Two qubits with XX coupling, and two modes with transverse and quadrature coupling

With Pauli matrices X, Y, Z and untruncated oscillators a and b, in units of a's quantum,
H = 0.25(Z₁ + Z₂) + 0.25X₁X₂ + a†a + 1.5b†b + 0.4X₁(a + a†) + [0.5i(Y₁ + Y₂)b† + h.c.].
Bound the ground energy E from below, by sums of squares and by constraints on the ground state's moments.

Bounds are rounded outwards (lower ones down, upper ones up). Gaps and percentages come from the printed numbers, unless stated otherwise.

H is real and commutes with Z₁Z₂(−1)^(a†a + b†b). A Ritz state with up to 8 quanta gives E ≤ −1.03389479, which is S ≈ 0.475 below the uncoupled level at −0.559. Dropping the squares A†A with A = 0.4X₁ + a and 1.5A†A with A = (1/3)i(Y₁ + Y₂) + b leaves −37/75 + 0.25(Z₁ + Z₂) + 0.25X₁X₂ − (1/3)Y₁Y₂, so E ≥ −1.2617, a gap of 0.48 S.

Any other squares A†A may be dropped too, if what remains acts on the qubits alone. Letting A combine a, a†, b, b† and qubit operators of the same symmetry gives −1.0730, closing 83% of that gap. Further terms in A, the best pair first, with the runners-up in brackets:
Z₁Z₂b and Z₁Z₂b†: −1.0488, 93% closed (in their place, the pair with X₁X₂b would reach about −1.0548 and that with Z₁b −1.0560).
Z₁a and Z₁a†: −1.0398, 97% closed (in their place, the pair with Z₁b would reach about −1.0424 and that with Z₂a −1.0432).
Z₁b and Z₁b†: −1.0385, 98% closed (in their place, the pair with Z₂a would reach about −1.0391 and that with Y₁Y₂b −1.0391).
iX₁Y₂b and iX₁Y₂b†: −1.0374, 98% closed (in their place, the pair with Z₁Z₂a would reach about −1.0374 and that with iX₁Y₂a −1.0377).
X₁X₂a and X₁X₂a†: −1.0358, 99% closed (in their place, the pair with Y₁Y₂a would reach about −1.0361 and that with Z₂a −1.0362).

Pruned and rounded, such a certificate is H = R + Σ Qᵢⱼvᵢ†vⱼ, with Q positive semidefinite and given by its lower triangle:
v = (X₁, iY₁, iY₂, Z₁X₂, iZ₁Y₂, a, a†, b, b†, Z₁Z₂b),
Q = [0.248; −0.09, 0.226; −0.032, 0.162, 0.169; 0.02, 0.097, 0.038, 0.133; −0.135, 0.01, 0.009, −0.1, 0.157; 0.339, −0.046, −0.027, −0.014, −0.057, 0.968; 0.061, −0.046, −0.027, 0.014, −0.057, 0, 0.032; −0.043, 0.433, 0.488, 0.073, 0.027, −0.006, −0.068, 1.443; 0.043, −0.067, −0.012, −0.073, 0.027, 0.068, 0.006, 0, 0.056; 0, 0, 0, 0, 0, 0, 0, 0, 0, 0.001].
Expanding reproduces H's terms with oscillators, for example:
X₁a: 0.339 + 0.061 = 0.4
iY₁b: −0.433 − 0.067 = −0.5
iY₂b: −0.488 − 0.012 = −0.5
a†a: 0.968 + 0.032 = 1
b†b: 1.443 + 0.056 + 0.001 = 1.5
iY₁a: 0.046 − 0.046 = 0
iY₂a: 0.027 − 0.027 = 0
X₁b: −0.043 + 0.043 = 0
Z₁X₂a: −0.014 + 0.014 = 0
iZ₁Y₂a: 0.057 − 0.057 = 0
What remains is R = −1.021 + 0.052Z₁ + 0.05Z₂ + 0.056X₁X₂ − 0.054Y₁Y₂ + 0.076Z₁Z₂, whose lowest eigenvalue gives E ≥ −1.1. This short version closes 71% of the first gap.

Allowing every A that is linear in the oscillators is the same as minimizing ⟨H⟩ over moments of degree 2 with all ⟨A†A⟩ ≥ 0, and gives −1.03451. An eigenstate also has ⟨[H, O]⟩ = 0, which that optimum violates. Of the most violated cases, these four gain most, with shares from unrounded bounds:
[H, iZ₁Y₂b] = 0.5Z₁ − 0.5iX₁Y₂ + 0.5Z₁X₂b − 1.5iZ₁Y₂b + 0.8(Y₁Y₂ab + Y₁Y₂a†b) + i(X₁Y₂b² − X₁Y₂b†b) has the mean 0.0084. Imposed alone, it closes 3.7% of what is left.
[H, X₂a] = −0.4X₁X₂ − X₂a + 0.5iY₂a − Z₂ab + Z₂b†a has the mean 0.0060. Imposed alone, it closes 2.8% of what is left.
[H, iY₁Z₂a] = −0.4Z₁Z₂ + 0.5X₁Z₂a − iY₁Z₂a − 0.8(Z₁Z₂a² + Z₁Z₂a†a) + i(Y₁X₂ab − Y₁X₂b†a) has the mean −0.0063. Imposed alone, it closes 1.8% of what is left.
[H, X₁b] = 0.5Z₁ − 0.5iX₁Y₂ − 1.5X₁b + 0.5iY₁b − Z₁b² + Z₁b†b has the mean −0.0079. Imposed alone, it closes 1.8% of what is left.
A ground state has ⟨O†[H, O]⟩ ≥ 0 as well, since O cannot lower its energy. The cases that limit the fourth moments are
O = a²: ⟨0.8X₁a†²a + 2a†²a²⟩ ≤ 0.
O = ab: ⟨0.5i(Y₁a†b†a + Y₂a†b†a) + 0.4X₁a†b†b + 2.5a†b†ab⟩ ≤ 0.
O = b²: ⟨i(Y₁b†²b + Y₂b†²b) + 3b†²b²⟩ ≤ 0.

In the table O runs over the products whose commutator fits the degree, and ⟨Oᵢ†[H, Oⱼ]⟩ is a positive matrix.
constraints | moments | lower bound | gap/S | time
degree 2: squares | 65 | −1.03451 | 0.0013 | 20 ms
and [H, O] | 65 | −1.03426 | 7.7e-4 | 20 ms
and O†[H, O] | 65 | −1.03426 | 7.7e-4 | 40 ms
degree 4: squares alone | 291 | −1.03451 | 0.0013 | 0.2 s
and O†[H, O] for O = a², ab, b² | 291 | −1.0338994 | 9.7e-6 | 0.2 s
and [H, O] | 291 | −1.0338970 | 4.7e-6 | 0.3 s
and O†[H, O] | 291 | −1.03389481* | 4.2e-8 | 0.9 s
*Proved, but the solver was too inaccurate to tell whether these constraints give more.
Squares of degree 4 alone gain nothing, as their quartic terms cannot cancel. The solver's residuals are bounded with the ground state's ‖aᵏψ‖ ≤ 0.4ᵏ and ‖bᵏψ‖ ≤ (2/3)ᵏ, which follow from taking those powers for O. Maximizing ⟨H⟩ under the last row's constraints gives E ≤ −1.0338947 with no trial state.

With ⟨H⟩ held below the Ritz bound, the sixth row encloses these moments of the equal mixture of ground states:
moment | first row's optimum (uncertified) | proved
⟨Z₁⟩ | −0.524 | [−0.5264, −0.5263]
⟨Z₂⟩ | −0.577 | [−0.5793, −0.5792]
⟨X₁X₂⟩ | −0.454 | [−0.4520, −0.4518]
⟨X₁a⟩ | −0.224 | [−0.2231, −0.2230]
⟨iY₁b⟩ | 0.421 | [0.4197, 0.4198]
⟨iY₂b⟩ | 0.443 | [0.4407, 0.4408]
⟨a²⟩ | 0.090 | [0.0892, 0.0893]
⟨a†a⟩ | 0.055 | [0.0547, 0.0548]
⟨b†b⟩ | 0.229 | [0.2264, 0.2265]